Temple and Schur bounds for Fe₄ as a sulfide-bridged cubane

Sites 1, 2 are Fe²⁺ (s = 2); sites 3, 4 are Fe³⁺ (s = 5/2). H = Σ J Sᵢ·Sⱼ over 6 bonds (model values, cm⁻¹):
J = 300 on 1–3
J = 250 on 1–4, 2–3, 2–4, 3–4
J = 100 on 1–2
Bound E(S), the lowest energy of total spin S, and find the ground state's spin.

Bounds are rounded outwards (lower ones down, upper ones up), and the squared elements w and the terms of Schur's sum are rounded up. Errors and differences come from the printed numbers.

With S(…) summing spins, H is H₀ = 100 S₁·S₂ + 250 S(1,2)·S₄ + 250 S(1,2,4)·S₃ plus V = 50 S₁·S₃. If S(1,2) and S(1,2,4) have spins a and b, H₀ has Kambe's levels ε = −75 a(a+1) + 125 S(S+1) − 2787.5. Also 50 S₁·S₃ ≥ −50×2×(5/2 + 1) = −350.

By Weyl, a sector's nth level is at least its nth ε − 350; ρ is this bound for n = 2. Its first Kambe state has ⟨H⟩ = η ≥ E, where each bond of V adds J × projection factors × the dot product of the groups it joins. V's squared elements w to other states follow from 6j symbols, and only nonzero ones are listed. Temple gives E ≥ η − Σw/(ρ − η) if η < ρ. The Schur complement gives E ≥ L if L < ρ and Σ w/(ε − 350 − L) ≤ η − L.

S = 0, 5 multiplets: (a, b) = (4, 5/2) at ε = −4287.5, (3, 5/2) at −3687.5, (2, 5/2) at −3237.5, (1, 5/2) at −2937.5, …
  η = −4287.5 + 50×(4/7)×(−35/4) = −4537.5, and ρ = −4037.5.
  To (3, 5/2) at −3687.5: w = 50²×20/7 < 7143
  Temple: E ≥ −4537.5 − 7143/500 ≥ −4551.8.
  Schur: L = −4551.4 works, as 7143/513.9 ≤ 13.9 ≤ 13.9.

S = 1, 13 multiplets: (a, b) = (4, 3/2) at ε = −4037.5, (4, 5/2) at −4037.5, (4, 7/2) at −4037.5, (3, 3/2) at −3437.5, …
  η = −4037.5 + 50×(−21/4) = −4300. The lowest ε is degenerate, so Weyl's E ≥ −4387.5 stands.

Diagonalization certifies −4547.7627 ≤ E(0) ≤ −4547.7626. Errors from that upper end, relative to η − E ≈ −4537.5 + 4547.7626 = 10.2626, with Schur and Ritz keeping the lowest Kambe states exactly:
  Weyl: ≥ −4637.5 (874%)
  Temple: ≥ −4551.8 (39%)
  1 state: ≥ −4551.4 (35%), ≤ −4537.5 (100%)
  2 states: ≥ −4547.819 (0.55%), ≤ −4547.55 (2.1%)
  3 states: ≥ −4547.7634 (<0.01%), ≤ −4547.7596 (0.029%)
Second-order perturbation theory, −4537.5 − 7143/600 ≈ −4549.4, is too low by 16% of η − E.

For other spins Weyl gives E(2) ≥ −3887.5 from (4, 3/2), E(3) ≥ −3137.5 from (4, 3/2), E(4) ≥ −2137.5 from (4, 3/2), and no less for the rest. So S = 0 is lowest, by between −4387.5 + 4547.7626 = 160.2626 and −4300 + 4547.7627 = 247.7627 cm⁻¹.